Contact forces on a line: energy bounds for AAAABB with masses 2 : 1

Particles on a continuous line, at zero total momentum, have H = Σpᵢ²/2mᵢ − Σgᵢⱼ δ(xᵢ − xⱼ), with ħ = 1, masses m_A = 2 and m_B = 1, and couplings g_AA = −1, g_AB = 3 and g_BB = 1. Like particles are bosons. Bound the bottom E of the spectrum of AAAABB, and test its stability.

Bounds given as decimals are rounded outwards (lower ones down, upper ones up), and decimal values of ε down. Percentages come from the printed numbers.

Pairs. If the kinetic energy is shared out as Σaᵢⱼpᵢⱼ², with pᵢⱼ conjugate to xᵢ − xⱼ, each attractive pair contributes at least −g²/4a. With μ the reduced mass, the naive a = 1/(10μ) drops the pairs' overall motion, and Hall and Post's a = (mᵢ + mⱼ)/(2μΣm) does not. Their optimized version also mixes spectators' momenta into each pᵢⱼ (particles are numbered alphabetically). Percentages are gaps to the best upper bound, relative to its size.
The attractive pairs AB and BB get a = (3/20, 1/5) and E ≥ 8 × (−15) − 5/4 = −485/4 (357%), or a = (9/40, 1/5) and E ≥ 8 × (−10) − 5/4 = −325/4 (206%). With p₁₅ = (p₁ − p₅)/2 − (11/172)(p₂ + p₃ + p₄) + (1/43)p₆ and p₅₆ = (p₅ − p₆)/2, the shares can be a = (0.39266, 0.13992), rounded down, and E ≥ −47.63 (80%).

Orderings. Cut space into the orderings of the particles, and split each contact's g into shares y and y′ for the two orderings that meet there. In one ordering, give the particles numbers u that step up by y from left to right. Completing the squares |∂ᵢΨ + 2mᵢuᵢΨ|², with Σmu shifted to 0, absorbs those shares and leaves the energy ε = −2[Σmu² − (Σmu)²/Σm], so E ≥ min ε. One choice is y = g/2. Another is Barta's, 2mᵢuᵢ = −∂ᵢ ln ψ for ψ = exp(−Σκᵢⱼ|xᵢ − xⱼ|) with κ = μg, and then ε is ψ's local energy. Mirror images are counted together.
Here κ = −1 (AA), 2 (AB) and 1/2 (BB).
ordering | ε for y = g/2 | 2mu from ψ | its ε
AAAABB | −169/20 | −1, −3, −5, −7, 15/2, 17/2 | −341/4
AAABAB | −41 | −1, −3, −5, 7/2, −3, 17/2 | −213/4
AAABBA | −601/20 | −1, −3, −5, 7/2, 9/2, 1 | −101/4
AABAAB | −149/4 | −1, −3, −1/2, −1, −3, 17/2 | −165/4
AABABA | −101 | −1, −3, −1/2, −1, 9/2, 1 | −53/4
AABBAA | −149/4 | −1, −3, −1/2, 1/2, 3, 1 | −21/4
ABAAAB | −26 | −1, −9/2, 1, −1, −3, 17/2 | −197/4
ABAABA | −269/4 | −1, −9/2, 1, −1, 9/2, 1 | −85/4
BAAAAB | −29/4 | −17/2, 3, 1, −1, −3, 17/2 | −309/4
Halving is limited by AABABA, where u = (0, −1/2, 1, 5/2, 4, 11/2) and E ≥ −2[181/2 − 20²/10] = −101 (281%). Barta's choice is limited by AAAABB, and gives E ≥ −341/4 (221%).

Best shares. Maximizing min ε, with y + y′ ≥ g at each contact, is a convex problem, whose solution is rounded here. The last column compares its multipliers with the orderings' probabilities in the best one-term trial state, each rounded so that they add up to 1.
ordering | y | ε | probability
AAAABB | −0.27, −0.5, −0.5, 3.32, 0.5 | −30.53 | 0.116 / 0.052
AAABAB | −0.5, −0.5, 1.98, −0.32, 2.74 | −30.33 | 0.136 / 0.092
AAABBA | −0.5, −0.5, 2.4, 0.5, 0.26 | −30.54 | 0.126 / 0.162
AABAAB | −0.5, 0.8, 1.02, −0.5, 3.11 | −30.45 | 0.141 / 0.120
AABABA | −0.5, 1, 0.6, 1.65, −0.11 | −30.41 | 0.135 / 0.211
AABBAA | −0.5, 1.35, 0.5, 1.35, −0.5 | −30.41 | 0.064 / 0.105
ABAAAB | −0.27, 2.2, −0.5, −0.5, 3.26 | −30.55 | 0.142 / 0.119
ABAABA | −0.26, 2, −0.5, 2, −0.26 | −30.52 | 0.070 / 0.105
BAAAAB | 3.27, −0.5, −0.5, −0.5, 3.27 | −30.41 | 0.070 / 0.034
So E ≥ −30.55, and with six decimals in y, E ≥ −30.46 (15%, 0.1 s).

Upper bounds. The state exp(−Σ c × gap between neighbours) is continuous if each rate c depends only on the two groups that the gap separates, and an ordering then has weight Π1/c, as does its mirror image.
Barta's ψ has c = 1 (A|AAABB), 17/2 (B|AAAAB), 4 (AA|AABB), 11/2 (AB|AAAB), 16 (BB|AAAA), 9 (AAA|ABB) and 9/2 (AAB|AAB), and the weighted mean of its ε gives E ≤ −18.15. Rates (3.8, 6.7, 7.4, 7.4, 13, 10, 7.7) give −25.79, and a sum of six such terms gives −26.53 (10 s).

Result. The same method bounds the fragments, whose energies are the break-up thresholds. For the whole cluster, −30.46 ≤ E ≤ −26.53. The thresholds obey E(AAABB) ≥ −23.29, E(AABB) + E(AA) ≥ −15.47, E(AAB) + E(AAB) ≥ −12.25 and E(AAAB) + E(AB) ≥ −11.99, and the rest are no lower than the last, so AAAABB is stable by at least 3.2.